Which solvable potential comes closest to a Klapisch-type model potential?

In the continuum in three dimensions, H = −½∇² + V(r) in atomic units, with V(r) = −(1 + 10e^(−4r) + 2r e^(−2r))/r. With n radial nodes, bound the levels (n = 1, ℓ = 2), (n = 2, ℓ = 1), (n = 0, ℓ = 6) and (n = 2, ℓ = 3) by pointwise comparison with solvable potentials. Errors, in brackets, are relative to the binding energy.

Bounds are rounded outwards (lower ones down, upper ones up). Errors and the gap come from the printed numbers; errors marked "under" are worst cases, rounded up.

Let U be V plus the centrifugal term. If U − W ≥ c everywhere, min–max puts each level above c plus W's level, and U − W ≤ c puts it below. Each c is proved in interval arithmetic, for rounded parameters. Only some of the forms tried are listed. On each side the last is the best, leaving aside any that barely improves on a simpler one. Errors are measured from the middle of the node count's interval.

For n = 1, ℓ = 2, U = −(1 + 10e^(−4r) + 2r e^(−2r))/r + 3/r², and a validated node count gives −0.0313307 < E < −0.0313306.
- The Kratzer form, W = ½[s(s − 1)/r² − b/r], has the level ½[−b²/(2n + 2s)²]. With s = 2.54 and b = 1.72: W = 1.9558/r² − 0.86/r and U − W ≥ −0.0047, tightest at r ≈ 15. Adding ½[−(1.72/7.08)²] ≈ −0.02951 gives E ≥ −0.0343 (9.5%).
- The Pöschl–Teller form, W = ½[α²s(s − 1)/sinh²(αr) − α²b(b + 1) sech²(αr)], has the level ½[−α²(b − s − 2n)²] if b > s + 2n. With α = 0.076, s = 1.76 and b = 5.09: W = 0.0038629888/sinh²(0.076r) − 0.0895225128 sech²(0.076r) and U − W ≥ −0.02808, tightest at r ≈ 5.3 and 23. Adding ½[−(0.076·1.33)²] ≈ −0.00511 gives E ≥ −0.0332 (6.0%).
- The oscillator form, W = ½[s(s − 1)/r² + b²r²], has the level ½[b(4n + 2s + 1)]. With s = 3 and b = 0.00604: W = 3/r² + 0.0000182408r² and U − W ≤ −0.04974, tightest at r ≈ 30. Adding ½[0.00604·11] ≈ 0.03322 gives E ≤ −0.0165 (47%).
- Pöschl–Teller, with α = 0.035, s = 3 and b = 10.7: W = 0.003675/sinh²(0.035r) − 0.076678875 sech²(0.035r) and U − W ≤ 0.00023, tightest at r ≈ 22 and ∞. Adding ½[−(0.035·5.7)²] ≈ −0.01990 gives E ≤ −0.0196 (37%).
- Coulomb, with s = 3 and b = 2: W = 3/r² − 1/r and U − W ≤ 0, tightest at r = ∞. Adding ½[−(2/8)²] ≈ −0.0312500 gives E ≤ −0.031250 (0.26%).
- From above, the search found no gain from moving s away from 3 in the Coulomb and oscillator forms.
The gap is 6.2%. This is how far the two best curves lie from U:
r | 4.6 | 10 | 22 | 28 | 36
probability inside r | 2% | 15% | 53% | 84% | 98%
Pöschl–Teller, below | 0.00133 | 0.00527 | 0.00003 | 0.00090 | 0.00404
Coulomb, above | 0.00020 | 4×10⁻⁹ | under 10⁻¹² | under 10⁻¹² | under 10⁻¹²

For n = 2, ℓ = 1, U = −(1 + 10e^(−4r) + 2r e^(−2r))/r + 1/r², and a validated node count gives −0.03665 < E < −0.03664.
- Kratzer, with s = 0.88 and b = 1.64: W = −0.0528/r² − 0.82/r and U − W ≥ −0.03978, tightest at r ≈ 0.30. Adding ½[−(1.64/5.76)²] ≈ −0.04053 gives E ≥ −0.0804 (119%).
- Oscillator, with s = 2 and b = 0.00373: W = 1/r² + 0.00000695645r² and U − W ≤ −0.03607, tightest at r ≈ 42. Adding ½[0.00373·13] ≈ 0.02425 gives E ≤ −0.0118 (68%).
- Pöschl–Teller, with α = 0.026, s = 2 and b = 12.6: W = 0.000676/sinh²(0.026r) − 0.05791968 sech²(0.026r) and U − W ≤ 0.00012, tightest at r ≈ 30 and ∞. Adding ½[−(0.026·6.6)²] ≈ −0.01472 gives E ≤ −0.0146 (60%).
- Coulomb, with s = 2 and b = 2: W = 1/r² − 1/r and U − W ≤ 0, tightest at r = ∞. Adding ½[−(2/8)²] ≈ −0.03125 gives E ≤ −0.0312 (15%).

For n = 0, ℓ = 6, U = −(1 + 10e^(−4r) + 2r e^(−2r))/r + 21/r², and a validated node count gives −0.0102040817 < E < −0.0102040816.
- Pöschl–Teller, with α = 0.02, s = 4.7 and b = 8.32: W = 0.003478/sinh²(0.02r) − 0.01550848 sech²(0.02r) and U − W ≥ −0.0076307, tightest at r ≈ 35 and 62. Adding ½[−(0.02·3.62)²] ≈ −0.0026209 gives E ≥ −0.010252 (0.47%).
- Kratzer, with s = 6.84 and b = 1.92: W = 19.9728/r² − 0.96/r and U − W ≥ −0.0003895, tightest at r ≈ 51. Adding ½[−(1.92/13.68)²] ≈ −0.0098492 gives E ≥ −0.010239 (0.34%).
- Oscillator, with s = 7 and b = 0.00242: W = 21/r² + 0.0000029282r² and U − W ≤ −0.02703, tightest at r ≈ 56. Adding ½[0.00242·15] ≈ 0.01815 gives E ≤ −0.0088 (14%).
- Pöschl–Teller, with α = 0.015, s = 7 and b = 16.2: W = 0.004725/sinh²(0.015r) − 0.031347 sech²(0.015r) and U − W ≤ 0.000168, tightest at r ≈ 53. Adding ½[−(0.015·9.2)²] ≈ −0.009522 gives E ≤ −0.00935 (8.4%).
- Coulomb, with s = 7 and b = 2: W = 21/r² − 1/r and U − W ≤ 0, tightest at r = ∞. Adding ½[−(2/14)²] ≈ −0.010204081633 gives E ≤ −0.01020408163 (under 7×10⁻⁷%).

For n = 2, ℓ = 3, U = −(1 + 10e^(−4r) + 2r e^(−2r))/r + 6/r², and a validated node count gives −0.013889505 < E < −0.013889504.
- Pöschl–Teller, with α = 0.036, s = 2.23 and b = 7.9: W = 0.0017773992/sinh²(0.036r) − 0.04556088 sech²(0.036r) and U − W ≥ −0.01309, tightest at r ≈ 10 and 50. Adding ½[−(0.036·1.67)²] ≈ −0.00181 gives E ≥ −0.0149 (7.3%).
- Kratzer, with s = 3.69 and b = 1.88: W = 4.96305/r² − 0.94/r and U − W ≥ −0.000868, tightest at r ≈ 35. Adding ½[−(1.88/11.38)²] ≈ −0.013646 gives E ≥ −0.01452 (4.5%).
- Oscillator, with s = 4 and b = 0.0016: W = 6/r² + 0.00000128r² and U − W ≤ −0.02051, tightest at r ≈ 73. Adding ½[0.0016·17] ≈ 0.01360 gives E ≤ −0.0069 (50%).
- Pöschl–Teller, with α = 0.014, s = 4 and b = 17.2: W = 0.001176/sinh²(0.014r) − 0.03067792 sech²(0.014r) and U − W ≤ 0.00001, tightest at r ≈ 56 and ∞. Adding ½[−(0.014·9.2)²] ≈ −0.00829 gives E ≤ −0.0082 (41%).
- Coulomb, with s = 4 and b = 2: W = 6/r² − 1/r and U − W ≤ 0, tightest at r = ∞. Adding ½[−(2/12)²] ≈ −0.013888889 gives E ≤ −0.01388888 (0.0045%).

By these comparisons, the step from (n = 2, ℓ = 1) up to (n = 1, ℓ = 2) is between −0.002 and 0.050, which leaves their order open.